12 repelling beads joined by 18 springs

Classical beads a to l move in three dimensions. Each of the springs ab, al, bc, bd, cd, cf, cg, de, dj, ef, ej, ek, fg, fk, gh, hi, ij, kl has the energy r²/2, and each of the 66 pairs of beads adds 1/r, r being their distance. Springs can cross. Enclose the lowest energy E₀.

Bounds are rounded outwards (lower ones down, upper ones up), the best c down, and energies in other dimensions up. Gaps come from the printed bounds.

For any w > 0, 1/r ≥ m(w) − wr²/2 with m = (3/2)w^(1/3), and equality at w = 1/r³. Giving each pair a weight w leaves Σ m(w) plus a quadratic form in the positions, with the matrix Ω = L − L(w), where L is the springs' graph Laplacian and L(w) that of the weights. So Ω ⪰ 0 proves E₀ ≥ Σ m(w).

Equal weights. The degrees are 2, 3, 4, 4, 4, 4, 3, 2, 2, 3, 3, 2, and det(λ − L) = λ(λ − 6)(λ² − 4λ + 2)(λ² − 6λ + 6)(λ³ − 10λ² + 30λ − 26)². Its lowest nonzero root, 0.5858, must cover the eigenvalue 12w of L(w), so w = 0.04881 (rounded down) and E₀ ≥ 36.18.

Paths. There are 18, 26, 18, 4 pairs at graph distances D = 1, 2, 3, 4. Try w = c/D³. By Cauchy–Schwarz a pair's r² is at most D times the sum of r² along a shortest path, so it loads each spring there by c/D², shared equally among such paths. The loads, divided by c, are
ab gh ij kl: 1 + 3/4 + (13/3)/9 + 2/16 = 2.3565
bc bd cg dj ej ek fg fk: 1 + 3/4 + (10/3)/9 + 1/16 = 2.1829
cd cf de ef: 1 + 3/4 + (4/3)/9 = 1.8981
al hi: 1 + 2/4 + (7/3)/9 = 1.7593
Loads up to 1 keep Ω ⪰ 0, so c ≈ 0.4244. The unrounded c gives m ≈ 1.1272, 0.5636, 0.3757, 0.2818 and E₀ ≥ 42.83. Testing Ω directly allows c = 0.4914, for 44.98.

Free weights. E is convex in the Gram matrix of the beads, so its minimum in 11 dimensions is easy to find, and its unrounded distances give the best w, here rounded down.
pairs | D | r | w | m
ab gh ij kl | 1 | 1.417 | 0.351 | 1.0581
al hi | 1 | 1.253 | 0.508 | 1.1969
bc bd cg dj ej ek fg fk | 1 | 1.355 | 0.401 | 1.1061
cd cf de ef | 1 | 1.212 | 0.561 | 1.2371
ac ad ch di ei el fh fl | 2 | 2.522 | 0.0623 | 0.5946
ak bl gi hj | 2 | 2.178 | 0.0967 | 0.6885
be bf cj ck dg dk eg fj | 2 | 2.118 | 0.105 | 0.7077
bg bj gk jk | 2 | 2.705 | 0.0505 | 0.5544
ce df | 2 | 1.714 | 0.198 | 0.8743
ae af ci cl dh dl eh fi | 3 | 2.807 | 0.0451 | 0.5339
ag aj bh bi gl hk ik jl | 3 | 3.775 | 0.0185 | 0.3967
bk gj | 3 | 2.185 | 0.0958 | 0.6864
ah ai hl il | 4 | 4.976 | 0.00811 | 0.3014
Ω has the diagonal 0.776, 1.307, 1.453, 1.453, 1.453, 1.453, 1.307, 0.776, 0.776, 1.307, 1.307, 0.776, and exact elimination finds only the positive pivots 0.776, 0.764, 1.06, 0.396, 1.31, 1.21, 0.349, 0.08, 0.03, 0.003, 0.01. So E₀ ≥ 47.585. Weights of 14 digits (0.01 s) give 47.611436, and with the best of 150 descents in 3D,
47.611436 ≤ E₀ ≤ 47.611437.

Relative to the upper bound, the gap is 24% with equal weights, 10% with paths, 5.5% with the best c and under 0.0001% with free weights. The relaxed optimum spans 3 dimensions (numerically), with Σx² = 28.9, 4.64, 4.64 along its principal axes. The best energies found in 1D (69.6698) and in 2D (49.1311) obey the same bound.